Certifying the spin gap of a C₁₂H₈ dianion with one square and two pentagons in the Hubbard model

The neutral parent is C₁₂H₈, with the SMILES C=CC1=CC2=C3C=CC=C3C2=C1. Its 12 carbons, numbered in that order, have one π orbital each, and the 14 bonds are 1–2–…–12, 3–12, 5–11 and 6–10. The Hamiltonian is H = −t Σ hᵢⱼ + U Σ nᵢ↑nᵢ↓, where hᵢⱼ = Σσ (c†ᵢσ cⱼσ + h.c.) hops along a bond. Here t = 1 and U = 2, so energies are in units of t.

For 14 π electrons in this finite lattice model, E(S) is the lowest energy with total spin S. Which spin lies lowest, and by how much?

Bounds are rounded outwards (lower ones down, upper ones up). Gaps and percentages come from the rounded numbers.

The Hückel levels are −2.5818, −1.9055, −1.3284, −1, −0.7180, −0.4142, 0, 0.9228, 1, 1.6430, 1.9679 and 2.4142, so 14 free electrons close a shell below a gap of 0.9228. Atom by atom, the frontier orbitals are (0.38, 0, −0.38, 0, 0.38, −0.38, 0, 0.38, 0, −0.38, 0.38, 0) at 0 and (0.60, −0.55, −0.09, 0.32, −0.20, 0.08, 0.06, −0.13, 0.06, 0.08, −0.20, 0.32) at 0.9228. The table has the first four of the six possible spins.

S | multiplets | free electrons | E(S) ≤ (Lanczos vector)
0 | 169,884 | −15.90 | −8.435
1 | 283,140 | −14.97 | −7.664
2 | 141,570 | −13.56 | −6.638
3 | 30,030 | −11.20 | −5.033

The trial states suggest Δ = E(1) − E(0) ≈ 0.771, but a positive lower bound on Δ needs a lower bound on E(1) above −8.435. We minimize ⟨H⟩ over moments for which ⟨A†B⟩ is a positive semidefinite matrix, and verify the dual solution in interval arithmetic. The sector enters as ⟨A†Z⟩ = 0 for Z = Σnᵢ − 14 and the total Sᶻ − S and S⁺, which annihilate a multiplet's top state. Moments are averaged over the symmetry (4↔12, 5↔11, 6↔10, 7↔9). Rung 0 draws A and B from 1, cᵢσ, nᵢ, nᵢ↑nᵢ↓, cᵢ↑cᵢ↓ and the spins Sᵢ, and each later rung adds a family, all together with adjoints, spin-rotated images and i ↔ j.

rung | added | moments | seconds | E(0) ≥ | E(1) ≥ | Δ ≥ | Δ ≤
0 | – | 278 and 506 | 0.6 | −11.896 | −10.973 | −2.538 | 4.232
1 | nᵢ↓cᵢ↑ on the 12 atoms | 388 and 726 | 1 | −8.894 | −8.423 | 0.012 | 1.230
2 | Sᶻᵢcⱼ↑ + S⁻ᵢcⱼ↓ on the 14 bonds | 855 and 1692 | 5.8 | −8.619 | −8.030 | 0.405 | 0.955
3 | c†ⱼ↓cᵢ↑cᵢ↓ on the 14 bonds | 1600 and 3226 | 28 | −8.605 | −7.983 | 0.452 | 0.941

Rung 1 is the first to prove Δ > 0, and the last bracket is 63% as wide as the expected gap. For the other spins, rung 1 without the condition on S⁺ gives E(S) ≥ −7.313 for all S ≥ 2. So the ground state is a singlet, and these bounds put every other spin at least 0.452 higher. The differences of each rung's two lower bounds, 0.471, 0.589 and 0.622 from rung 1 on, are only estimates. At rung 2, a rotation-invariant mixture with only ⟨S²⟩ ≥ 2 has 855 moments and gives E(1) ≥ −8.619, a loss of 0.589. Keeping Sᶻ = 1 but dropping the condition on S⁺ gives −8.030, with no loss at these digits.

Some uncertified moments at rung 3, beside the symmetry-averaged trial states', are:

moment | S = 0, optimum | S = 0, trial | S = 1, optimum | S = 1, trial
⟨Sᶻ₁⟩ | 0.000 | 0.000 | 0.220 | 0.340
⟨Sᶻ₂⟩ | 0.000 | 0.000 | 0.082 | 0.161
⟨Sᶻ₃⟩ | 0.000 | 0.000 | 0.055 | 0.074
⟨Sᶻ₄⟩ | 0.000 | 0.000 | 0.084 | 0.041
⟨Sᶻ₅⟩ | 0.000 | 0.000 | 0.091 | 0.092
⟨Sᶻ₆⟩ | 0.000 | 0.000 | 0.079 | 0.063
⟨Sᶻ₇⟩ | 0.000 | 0.000 | 0.037 | −0.021
⟨Sᶻ₈⟩ | 0.000 | 0.000 | 0.061 | 0.075
⟨h₁₂⟩ | 1.557 | 1.605 | 1.171 | 0.857
⟨h₂₃⟩ | 0.905 | 0.858 | 1.013 | 1.065
⟨h₃₄⟩ | 1.062 | 1.075 | 1.008 | 0.981
⟨h₄₅⟩ | 1.256 | 1.296 | 1.106 | 1.233
⟨h₅₆⟩ | 0.575 | 0.505 | 0.808 | 0.709
⟨h₅,₁₁⟩ | 1.005 | 1.031 | 0.796 | 0.812
⟨h₆₇⟩ | 1.201 | 1.227 | 1.115 | 1.229
⟨h₆,₁₀⟩ | 1.052 | 1.098 | 0.816 | 0.892
electrons per orbital at −0.4142 | 1.919 | 1.952 | 1.784 | 1.944
electrons per orbital at 0.0000 | 1.863 | 1.951 | 1.210 | 1.074
electrons per orbital at 0.9228 | 0.159 | 0.093 | 0.666 | 0.998
electrons per orbital at 1.0000 | 0.137 | 0.066 | 0.413 | 0.077

For other values of U the first rungs give these lower bounds on Δ.

U | E(0) ≤ | E(1) ≤ | difference | rung 1 | rung 2
1 | −11.990 | −11.153 | 0.837 | 0.528 | 0.688
4 | −2.201 | −1.566 | 0.635 | −0.844 | −0.069
8 | 8.112 | 8.520 | 0.408 | −1.766 | −0.579
16 | 25.736 | 25.958 | 0.222 | −2.356 | −0.918